How much charge puts ClH¹⁷⁺'s 5gγ level at −50/9?

An electron in ℝ³ has H = −½Δ − λ(17/r_A + 1/r_B) in atomic units, with A and B fixed 1.5 apart. 5gγ is the lowest level with axial angular momentum 4. We enclose the coupling λ at which its energy is −50/9.

Bounds are rounded outwards (lower ones down, upper ones up), and the denominator ⟨P·WP⟩ is rounded down. Gaps come from the printed bounds.

Put ξ = (r_A+r_B)/1.5, η = (r_B−r_A)/1.5 and ψ = (x+iy)⁴e^(−2.5ξ)P(ξ,η), with AB along z. Times 2r_Ar_B, the equation becomes LP = λWP, with W = 27ξ + 24η ≥ 3 and
LP = −(ξ²−1)(P_ξξ − 5P_ξ) − 10ξ(P_ξ − 2.5P) − (1−η²)(P_ηη − 6.25P) + 10ηP_η.
L is symmetric for the weight [(ξ²−1)(1−η²)]⁴e^(−5ξ), under which ξ and η are independent, with ⟨ξ⟩ = 8359/3630, ⟨ξ²⟩ = 10174/1815, ⟨η²⟩ = 1/11, ⟨η⁴⟩ = 3/143, ⟨η⁶⟩ = 1/143, ⟨η⁸⟩ = 7/2431, ⟨η¹⁰⟩ = 63/46189 and ⟨η¹²⟩ = 3/4199.

λ is the lowest eigenvalue of this problem, and Temple's bound needs a floor ρ under the second. The values of 1/λ are the eigenvalues of the attraction relative to −½Δ + 50/9. For one charge Z they are (3/10)Z times 1/5 (once), 1/6, 1/7, …, from hydrogen's levels at m = 4. By Weyl's inequality, the sum's second is at most A's second plus B's first. So 1/λ₂ ≤ (51/10)(1/6) + (3/10)(1/5), and ρ = 100/91 will do. Adding the two top ones already gives λ ≥ 25/27.

L acts as
L(1) = 6.25 + 25ξ − 6.25η²,
L(η) = 16.25η + 25ξη − 6.25η³,
L(η²) = −2 + 28.25η² + 25ξη² − 6.25η⁴,
L(η³) = −6η + 42.25η³ + 25ξη³ − 6.25η⁵,
L(η⁴) = −12η² + 58.25η⁴ + 25ξη⁴ − 6.25η⁶,
so P = 3 + 7η + 9η² + 7η³ + 2η⁴ has LP = 0.75 + 75ξ + 71.75η + 175ξη + 211.5η² + 225ξη² + 252η³ + 175ξη³ + 60.25η⁴ + 50ξη⁴ − 43.75η⁵ − 12.5η⁶ and WP = 81ξ + 72η + 189ξη + 168η² + 243ξη² + 216η³ + 189ξη³ + 168η⁴ + 54ξη⁴ + 48η⁵.
Then ⟨P·LP⟩/⟨P·WP⟩ ≈ 1536.028/1632.557, the mean, is between 0.94087 and 0.94088, so λ ≤ 0.94088. The residual f = LP − 0.94WP is
0.75 − 1.14ξ + 4.07η − 2.66ξη + 53.58η² − 3.42ξη² + 48.96η³ − 2.66ξη³ − 97.67η⁴ − 0.76ξη⁴ − 88.87η⁵ − 12.5η⁶.
Averaged over η, f² is about 26.04 − 16.36ξ + 3.318ξ², and its exact coefficients give ⟨f²⟩ ≤ 6.96. The variance is at most ⟨f²/W⟩/⟨P·WP⟩, and W ≥ 3 puts that under 6.96/(3×1632.557) ≤ 0.00143. Temple's bound, mean − variance/(ρ − mean), is λ ≥ 0.94087 − 0.00143/(100/91 − 0.94088) ≥ 0.9318.

Goerisch's device recovers what W ≥ 3 wastes: for any polynomial w, ⟨f²/W⟩ ≤ 2⟨fw⟩ − ⟨Ww²⟩ + ⟨(f−Ww)²⟩/3. From 2.32 at w = 0, the best w of degrees (0,1) in ξ and η gives 2.30 (λ ≥ 0.93195), (1,2) gives 1.96 (λ ≥ 0.93327), (1,4) gives 0.194 (λ ≥ 0.94011), (2,6) gives 0.109 (λ ≥ 0.94044) and (4,8) gives 0.105 (λ ≥ 0.94046).

At w = 0, dropping any term but the 3 from 3 + 7η + 9η² + 7η³ + 2η⁴ leaves only λ ≤ 0.999 without 7η, only λ ≤ 0.966 without 9η², [0.530, 0.946] without 7η³ and [0.907, 0.942] without 2η⁴.

Lehmann's method maximizes Temple's bound over all P of given degrees in ξ and η, still with ρ = 100/91. The small w has the same degrees as P, and the large w, which the gap refers to, one more in ξ and two more in η. Each row raises whichever degree turns out to help more.
degrees | λ ≥ (small w) | λ ≥ (large w) | λ ≤ | gap/λ | time
(0,0) | none | 0.780 | 1.018 | 25% | 1 ms
(0,1) | 0.715 | 0.925 | 0.958 | 3.5% | 2 ms
(0,2) | 0.9061 | 0.9373 | 0.9434 | 0.65% | 3 ms
(0,3) | 0.9332 | 0.9399 | 0.9411 | 0.13% | 4 ms
(0,4) | 0.93863 | 0.94054 | 0.94081 | 0.029% | 5 ms
(1,4) | 0.940395 | 0.940662 | 0.940760 | 0.010% | 20 ms
(1,5) | 0.940641 | 0.940727 | 0.940746 | 0.0020% | 20 ms
(2,5) | 0.9407087 | 0.9407372 | 0.9407439 | 0.00071% | 60 ms
(2,6) | 0.9407343 | 0.9407417 | 0.9407433 | 0.00017% | 80 ms

By scaling, charges 17 and 1 at the distance 1.5λ have the energy (−50/9)/λ². By the virial theorem, distance times energy falls as they part, so ClH¹⁷⁺ at 1.5 has 5gγ below (−50/9)/0.940744 ≤ −5.905.